The anatomy of a DQG certificate for trans-diazene (HNNH) with N1–N2 at 2.1 Å, (12e, 10o)

The model geometry is planar C2h, with these bond lengths in Å: N1–N2 1.23; N1–H1, N2–H2 1.04. Angle: H1–N1–N2 107°. Dihedral: H1–N1–N2–H2 180°. From there N1–N2 is set to 2.1 Å, the pieces moving rigidly. H is the Coulomb Hamiltonian of 12 electrons in the 10 natural orbitals of a ¹Ag CASSCF/cc-pVDZ solution, with 2 inner orbitals (1 ag, 1 bu) kept full. This finite model is defined by its integrals in double precision, and its lower bounds say nothing about the continuum.

Orbitals (C2h labels; main atomic weights):
1 (ag): mainly s; N 2s 86%, N 2p 12%
2 (bu): mainly s; N 2s 81%, N 2p 18%
3 (bu): mixed; N 2p 55%, H 1s 37%
4 (ag): mixed; N 2p 57%, H 1s 37%
5 (ag): σ(N1–N2); N 2p 100%
6 (au): π(N1–N2); N 2p 100%
7 (bg): π*(N1–N2); N 2p 100%
8 (bu): σ*(N1–N2); N 2p 96%
9 (ag): σ*(N–H); H 1s 56%, N 2p 30%
10 (bu): σ*(N–H); H 1s 58%, N 2p 30%

The determinant Φ with occupations |2222220000⟩ lies at −109.6494 hartree. E is H's lowest singlet eigenvalue, in millihartree (mEh) from there, and −E will be called the correlation energy. Which spin and symmetry blocks of the D, Q and G conditions carry the lower bound, and which squares hold its slack?

Energy bounds are rounded outwards (lower ones down, upper ones up). The gaps and percentages that follow come from the printed numbers, except the channels' shares in Φ and Ψ, which are rounded to add up to 100%.

⟨H⟩ is linear in the one- and two-electron density matrices (the moments), so its minimum under conditions that every state obeys is a lower bound, here certified in interval arithmetic. The minimizing moments are called the optimum. With annihilators a, occupations n = a†a and their total N, ⟨B†B⟩ ≥ 0 for any linear combination B of monomials aa (D), a†a† (Q) or a†a (G). For aaa (T1) or a†aa (T2), the three-electron terms cancel in ⟨B†B + BB†⟩ ≥ 0. T2′ is ⟨B†B + CC†⟩ ≥ 0, where C is of type a†aa and B adds single annihilators to it. The moments are spin-invariant, and obey the sum rules ⟨X(N − 12)⟩ = ⟨XS_z⟩ = 0 for X = 1 or a†a. So the 12 electrons form 21 singlet and 45 triplet pairs, and the 8 holes 10 and 18. The singlet operators are P(p,q) = (a_p↑a_q↓ + a_q↑a_p↓)/√2, P(p,p) = a_p↑a_p↓ and C(p,q) = (a†_p↑a_q↑ + a†_p↓a_q↓)/√2, and the triplets are represented by R(p,q) = a_p↑a_q↑ and M(p,q) = a†_p↑a_q↓. Each condition thus splits into a singlet and a triplet channel, which are matrices with a row for each operator.

Full CI (3,620 ¹Ag functions) gives a state Ψ with the leading weights |2222220000⟩ 0.536, |2222202000⟩ 0.217, |2222111100⟩ 0.089, |2222020200⟩ 0.069, |2222002200⟩ 0.053, |2211220011⟩ 0.0057 and occupations 1.997, 1.994, 1.974, 1.973, 1.649, 1.346, 0.656, 0.354, 0.029, 0.029. With such a weight, Φ may lie well above the Hartree–Fock determinant, which would make relative gaps look smaller. Ψ proves E ≤ −341.26 and is numerically exact, so a lower bound's gap to that is its own slack. DQG gives E ≥ −365.9 in 1.1 s, a gap of 24.64 mEh, or 7.2% of the correlation energy.

The multipliers found write H − L = Σ w B†B, with L the bound and w ≥ 0 in mEh, up to the sum rules and the spin average. So in Φ the squares add up to −L = 365.9 mEh. These are the largest, with the leading terms of each normalized B (all such details are uncertified).
block | terms of B that annihilate Φ | its other terms | w | ⟨B†B⟩ in Φ | product
G singlet Bu | 0.39 C(10,9) + 0.39 C(9,10) − 0.37 C(3,4) + … | 0.22 C(7,6) + 0.16 C(8,5) + … | 2175 | 0.076 | 165
G singlet Bu | 0.44 C(5,8) + 0.36 C(6,7) − 0.35 C(3,9) + … | 0.28 C(7,6) + 0.16 C(8,5) + … | 344 | 0.10 | 34.4
Q singlet Ag | 0.66 P†(2,2) + 0.58 P†(1,1) + 0.19 P†(2,3) + … | 0.16 P†(7,7) + 0.15 P†(8,8) + 0.04 P†(9,9) + 0.04 P†(10,10) + 0.03 P†(8,10) | 650 | 0.050 | 32.5
G singlet Bu | 0.59 C(4,10) − 0.58 C(3,9) − 0.21 C(3,4) + … | −0.11 C(7,6) − 0.11 C(8,5) + 0.07 C(10,4) − 0.07 C(9,3) + … | 839 | 0.036 | 30.2
That is 72% of the sum.

In Ψ they add up to the gap, and the bound would be exact if every B annihilated Ψ. These are the largest there.
block | terms of B that annihilate Φ | its other terms | w | ⟨B†B⟩ in Ψ | product
G singlet Bu | 0.39 C(10,9) + 0.39 C(9,10) − 0.37 C(3,4) + … | 0.22 C(7,6) + 0.16 C(8,5) + … | 2175 | 0.00079 | 1.72
Q singlet Ag | 0.66 P†(2,2) + 0.58 P†(1,1) + 0.19 P†(2,3) + … | 0.16 P†(7,7) + 0.15 P†(8,8) + 0.04 P†(9,9) + 0.04 P†(10,10) + 0.03 P†(8,10) | 650 | 0.0019 | 1.24
G triplet Bu | 0.56 M(3,9) − 0.54 M(4,10) + 0.33 M(10,9) + … | 0.06 M(10,4) − 0.06 M(9,3) − 0.04 M(8,5) − 0.04 M(7,6) + … | 713 | 0.0013 | 0.927
G triplet Bu | 0.53 M(9,10) + 0.50 M(10,9) + 0.31 M(4,10) + … | 0.05 M(7,6) + 0.05 M(8,5) − 0.04 M(10,4) + 0.04 M(9,3) + 0.01 M(8,4) + … | 455 | 0.0021 | 0.956
That is 20% of the sum.

Each channel's share of those two sums, over all its squares before rounding, and the bound without it:
channel | rows | in Φ | in Ψ | E ≥ without it | factor on the gap
D singlet | 55 | 4% | 4% | −368.8 | ×1.12
D triplet | 45 | < 1% | 1% | −365.9 | ×1.00
Q singlet | 55 | 21% | 25% | −439.2 | ×3.97
Q triplet | 45 | < 1% | 5% | −367.0 | ×1.04
G singlet | 100 | 69% | 42% | −2984 | ×107
G triplet | 100 | 6% | 23% | −384.8 | ×1.77

Without the G singlet, the optimum violates G, for example on orbitals 9, 10 [σ*(N–H)]. Take B₁ = a†₁₀↑a₉↑ and B₂ = a†₁₀↓a₉↓.
rounded mean of | Ψ | optimum
B₁†B₁ = n₉↑(1−n₁₀↑) = n₉↑ − n₉↑n₁₀↑ | 0.014 | −0.065
B₂†B₂ = n₉↓(1−n₁₀↓) = n₉↓ − n₉↓n₁₀↓ | 0.014 | −0.065
B₁†B₂ = a†₉↑a₁₀↑a†₁₀↓a₉↓ = −a†₉↑a†₁₀↓a₁₀↑a₉↓ | 0.006 | −0.277
The last column's −0.065 for B₁ is already impossible, and the cross term makes it worse. For B = B₁ + B₂, ⟨B†B⟩ = −0.065 − 0.065 − 2×0.277 = −0.684, against 0.040 in Ψ.

Without the Q singlet, the optimum violates Q, for example on orbitals 1, 2 [mainly s], 6 [π(N1–N2)] and 7 [π*(N1–N2)]. Take B₁ = a†₁↑a†₂↓ and B₂ = a†₆↑a†₇↓.
rounded mean of | Ψ | optimum
B₁†B₁ = (1−n₁↑)(1−n₂↓) = 1 − n₁↑ − n₂↓ + n₁↑n₂↓ | 0.000 | 0.001
B₂†B₂ = (1−n₆↑)(1−n₇↓) = 1 − n₆↑ − n₇↓ + n₆↑n₇↓ | 0.019 | −0.002
B₁†B₂ = a₂↓a₁↑a†₆↑a†₇↓ = a†₆↑a†₇↓a₂↓a₁↑ | 0.000 | −0.056
The last column's −0.002 for B₂ is already impossible, and the cross term makes it worse. For B = B₁ + B₂, ⟨B†B⟩ = 0.001 − 0.002 − 2×0.056 = −0.113, against 0.019 in Ψ.

Without the G triplet, the optimum violates G, for example on orbitals 7 [π*(N1–N2)] and 8 [σ*(N1–N2)]. Take B₁ = a†₈↑a₈↓ and B₂ = a†₇↑a₇↓.
rounded mean of | Ψ | optimum
B₁†B₁ = (1−n₈↑)n₈↓ = n₈↓ − n₈↑n₈↓ | 0.049 | 0.022
B₂†B₂ = (1−n₇↑)n₇↓ = n₇↓ − n₇↑n₇↓ | 0.048 | 0.019
B₁†B₂ = a†₈↓a₈↑a†₇↑a₇↓ = a†₇↑a†₈↓a₈↑a₇↓ | −0.042 | −0.049
In the last column the cross term's size exceeds the Cauchy–Schwarz limit √(0.022×0.019) = 0.020. For B = B₁ + B₂, ⟨B†B⟩ = 0.022 + 0.019 − 2×0.049 = −0.057, against 0.013 in Ψ.

Without the D singlet, the optimum violates D, for example on orbitals 5 [σ(N1–N2)], 8 [σ*(N1–N2)] and 10 [σ*(N–H)]. Take B₁ = a₅↓a₅↑, B₂ = a₈↓a₈↑ and B₃ = a₁₀↓a₁₀↑.
rounded mean of | Ψ | optimum
B₁†B₁ = n₅↑n₅↓ | 0.776 | 0.789
B₂†B₂ = n₈↑n₈↓ | 0.128 | 0.119
B₃†B₃ = n₁₀↑n₁₀↓ | 0.006 | 0.008
B₁†B₂ = a†₅↑a†₅↓a₈↓a₈↑ | −0.309 | −0.316
B₁†B₃ = a†₅↑a†₅↓a₁₀↓a₁₀↑ | −0.003 | −0.033
B₂†B₃ = a†₈↑a†₈↓a₁₀↓a₁₀↑ | 0.002 | −0.011
For B = B₁ + 2B₂ + 2B₃, the last column gives ⟨B†B⟩ = 0.789 + 4×0.119 + 4×0.008 − 4×0.316 − 4×0.033 − 8×0.011 = −0.187, against 0.080 in Ψ.

Without the Q triplet, the optimum violates Q, for example on orbitals 1, 2 [mainly s], 6 [π(N1–N2)] and 7 [π*(N1–N2)]. Take B₁ = a†₆↑a†₇↑ and B₂ = a†₁↑a†₂↑.
rounded mean of | Ψ | optimum
B₁†B₁ = (1−n₆↑)(1−n₇↑) = 1 − n₆↑ − n₇↑ + n₆↑n₇↑ | 0.030 | 0.008
B₂†B₂ = (1−n₁↑)(1−n₂↑) = 1 − n₁↑ − n₂↑ + n₁↑n₂↑ | 0.000 | 0.004
B₁†B₂ = a₇↑a₆↑a†₁↑a†₂↑ = a†₁↑a†₂↑a₇↑a₆↑ | 0.000 | −0.015
In the last column the cross term's size exceeds the Cauchy–Schwarz limit √(0.008×0.004) = 0.006. For B = B₁ + B₂, ⟨B†B⟩ = 0.008 + 0.004 − 2×0.015 = −0.018, against 0.030 in Ψ.

Dropping a single symmetry block of G gives these lower bounds, and factors on the gap.
symmetry | rows | singlet | triplet
Ag | 34 | −406.0 (×2.63) | −375.7 (×1.40)
Bg | 16 | −367.5 (×1.06) | −365.9 (×1.00)
Au | 16 | −372.9 (×1.28) | −365.9 (×1.00)
Bu | 34 | −2976 (×107) | −375.9 (×1.41)

Adding three-index channels to DQG, one at a time:
added | rows | E ≥ | gap closed | seconds
T1 doublet | 330 | −354.21 | 47% | 1.9
T1 quartet | 120 | −364.1 | 7.3% | 1.1
T2′ doublet | 1010 | −343.37 | 91% | 13
T2′ quartet | 450 | −356.14 | 40% | 2.1
all four | 1910 | −343.37 | 91% | 15